Choosing moments to bound the energy of the cation of resorcinol in the Pariser–Parr–Pople model

The neutral parent is C₆H₆O₂, with the SMILES Oc1cccc(O)c1. Its eight heavy atoms, numbered in that order, have one π orbital each, and the eight bonds are 1–2–…–7, 2–8 and 6–8. The Hamiltonian is H = −t Σ hᵢⱼ + Σ εᵢnᵢ + U Σ nᵢ↑nᵢ↓ + Σ Vᵢⱼ(nᵢ − zᵢ)(nⱼ − zⱼ), where hᵢⱼ = Σσ (c†ᵢσ cⱼσ + h.c.) hops along a bond. Here t = 2.4 eV and U = 8 eV. The site energy εᵢ is −10 eV on oxygens 1 and 7, and 0 elsewhere. The core charge zᵢ is 2 on atoms 1 and 7, and 1 elsewhere. The geometry is idealized as flat, with bonds of 1.4 Å, regular rings and radial bonds from the rings. The last sum has each pair of atoms once. At r Å apart, Vᵢⱼ is the screened form U/(2√(1 + 0.6117r²)) rounded to 0.01 eV, which at the shortest distances gives 2.70 eV at 1.40 Å, 1.87 eV at 2.42 Å and 1.66 eV at 2.80 Å.

E₀ is the lowest energy of this finite lattice model with nine π electrons. Which of nine families of constraints raise a lower bound on it most?

Bounds are rounded outwards (lower ones down, upper ones up), and in the table of candidates, shares between 1.5% and 2% are rounded down. Unless stated otherwise, gaps and percentages come from the printed numbers.

The Hückel levels are −10.643, −10.574, −4.496, −2.271, −2.064, 2.475, 2.639 and 4.935 eV, so nine free electrons leave an open shell, with one in the orbital at −2.064 eV, at a total of −58.03 eV. With the interaction, the best determinant found gives E₀ ≤ −38.007 eV, and a Lanczos vector of spin 1/2 over 3920 determinants gives E₀ ≤ −38.943 eV. Their difference, 0.936 eV, serves as the correlation energy.

A ground state chosen with total Sᶻ = ½ makes the matrix ⟨A†B⟩ positive semidefinite for A, B in any list of operators, and has ⟨A†(Σnᵢ − 9)⟩ = ⟨A†(Sᶻ − ½)⟩ = 0, so the least ⟨H⟩ under these conditions is a lower bound. The first list has 1, cᵢσ, nᵢ, nᵢ↑nᵢ↓, cᵢ↑cᵢ↓, the spins Sᵢ and their adjoints. Averaging over the symmetry (1↔7, 2↔6, 3↔5) leaves 214 unknown moments, and the bound is −44.786 eV. No state has the optimal moments found. They make atom 8 empty, single and double with probabilities p₀ = 0.0002, p₁ = 0.9998 and p₂ = 0.0000, for which Cauchy–Schwarz limits √(⟨h₂₈⟩² + ⟨h₆₈⟩²) to √(8p₁)(√p₀ + √p₂) = 0.04, yet they have √(1.196² + 1.196²) = 1.69.

At atom 2 the equations of motion are
  [c₂↑, H] = −2.4c₁↑ − 2.4c₃↑ − 2.4c₈↑ + 8n₂↓c₂↑ + φc₂↑,
  [n₂↓c₂↑, H] = 8n₂↓c₂↑ + φn₂↓c₂↑ − 2.4(n₂↓c₁↑ − S⁻₂c₁↓ + c†₁↓c₂↑c₂↓) − 2.4(n₂↓c₃↑ − S⁻₂c₃↓ + c†₃↓c₂↑c₂↓) − 2.4(n₂↓c₈↑ − S⁻₂c₈↓ + c†₈↓c₂↑c₂↓),
where φ = 2.7(n₁ − 2) + 2.7(n₃ − 1) + 2.7(n₈ − 1) + 1.87(n₄ − 1) + … is the potential of the other atoms.
They suggest some of these nine candidates, each taken together with adjoints, spin-rotated images and i ↔ j:
- Hubbard operators: nᵢ↓cᵢ↑ on the 8 atoms
- bond hops: c†ᵢσ cⱼσ′ on the 8 bonds
- spin-dressed electrons: Sᶻᵢcⱼ↑ + S⁻ᵢcⱼ↓ on the 8 bonds
- charge-dressed electrons: nᵢcⱼ↑ on the 8 bonds
- electron triples: cᵢ↑cᵢ↓cⱼ↑ on the 8 bonds
- distant spin dressings: Sᶻᵢcₖ↑ + S⁻ᵢcₖ↓ on the 10 pairs i, k two bonds apart
- two-site density matrices: ρ ⪰ 0 on the 8 bonds
- three-site density matrices: ρ ⪰ 0 on the 10 connected triples
- stationarity conditions: ⟨[H, A†B]⟩ = 0, true of any eigenstate, for A and B of the form cᵢ↑ or nᵢ↓cᵢ↑

Each round tries every candidate left. The table gives the share of the remaining gap that it closes, and the best is kept. A row ends when its family is kept. We stop after six rounds. Figures for sets whose bounds aren't printed use unrounded values.

candidate | round 1 | round 2 | round 3 | round 4 | round 5 | round 6
Hubbard operators | 70% | 25% | 35%
bond hops | 75%
spin-dressed electrons | <0.1% | 30%
charge-dressed electrons | 39% | 6% | 12% | 22% | 18%
electron triples | 2% | 9% | 8% | 3% | 1% | <0.1%
distant spin dressings | 0% | 4% | 5% | 16% | 17% | 27%
two-site density matrices | 32% | 2% | 3% | 1.6% | 0% | 0%
three-site density matrices | 67% | 22% | 34% | 27%
stationarity conditions | 0% | 3% | 1.7% | 1% | 1% | 1%

round | added | moments | largest block | seconds for the kept set | E₀ ≥ | gap/correlation energy
1 | bond hops | 580 | 30 | 0.9 | −40.379 | 153%
2 | spin-dressed electrons | 764 | 30 | 1.8 | −39.946 | 107%
3 | Hubbard operators | 926 | 30 | 2.0 | −39.597 | 70%
4 | three-site density matrices | 1570 | 30 | 5.7 | −39.422 | 51%
5 | charge-dressed electrons | 1902 | 30 | 7.5 | −39.334 | 42%
6 | distant spin dressings | 2701 | 36 | 19 | −39.230 | 31%

The spin-dressed electrons work together with the bond hops: they raise the bound by under 0.001 eV in round 1, but by 0.433 eV in round 2. Once the bond hops are in, the gain from Hubbard operators falls from 4.094 eV to 0.365 eV. Leaving one family out of the final set multiplies its gap by 1.21 (bond hops), 1.72 (spin-dressed electrons), 1.93 (Hubbard operators), 1.29 (three-site density matrices), 1.39 (charge-dressed electrons) and 1.36 (distant spin dressings).

Here are some uncertified moments of the optima found, beside the symmetry-averaged trial state's. Some spin correlations are left out.

moment | round 1 | round 2 | round 6 | trial state
⟨n₁⟩ | 1.795 | 1.809 | 1.818 | 1.819
⟨n₂⟩ | 0.860 | 0.852 | 0.842 | 0.822
⟨n₃⟩ | 0.909 | 0.894 | 0.885 | 0.863
⟨n₄⟩ | 0.923 | 0.921 | 0.931 | 0.958
⟨n₈⟩ | 0.947 | 0.968 | 0.979 | 1.035
⟨n₁↑n₁↓⟩ | 0.797 | 0.811 | 0.820 | 0.822
⟨n₂↑n₂↓⟩ | 0.090 | 0.093 | 0.118 | 0.117
⟨n₃↑n₃↓⟩ | 0.087 | 0.086 | 0.103 | 0.096
⟨n₄↑n₄↓⟩ | 0.100 | 0.109 | 0.132 | 0.154
⟨n₈↑n₈↓⟩ | 0.099 | 0.121 | 0.156 | 0.199
⟨h₁₂⟩ | 0.890 | 0.857 | 0.829 | 0.847
⟨h₂₃⟩ | 1.020 | 0.945 | 0.915 | 0.791
⟨h₂₈⟩ | 1.082 | 1.100 | 1.138 | 1.225
⟨h₃₄⟩ | 1.168 | 1.180 | 1.197 | 1.245
⟨S₁·S₂⟩ | – | −0.074 | −0.067 | −0.073
⟨S₂·S₃⟩ | – | −0.164 | −0.123 | −0.065
⟨S₂·S₈⟩ | – | −0.224 | −0.203 | −0.218
⟨S₃·S₄⟩ | – | −0.278 | −0.255 | −0.258

The mean occupations per one-electron orbital, each rounded on its own, are:

level | round 1 | round 2 | round 6 | trial state
−10.643 | 1.953 | 1.969 | 1.979 | 1.987
−10.574 | 1.931 | 1.928 | 1.925 | 1.924
−4.496 | 1.977 | 1.968 | 1.942 | 1.940
−2.271 | 1.619 | 1.665 | 1.734 | 1.917
−2.064 | 1.350 | 1.244 | 1.212 | 1.036
2.475 | 0.026 | 0.086 | 0.089 | 0.083
2.639 | 0.039 | 0.069 | 0.069 | 0.064
4.935 | 0.105 | 0.073 | 0.050 | 0.049

With the multipliers checked in interval arithmetic, the families kept give −39.230 ≤ E₀ ≤ −38.943 eV.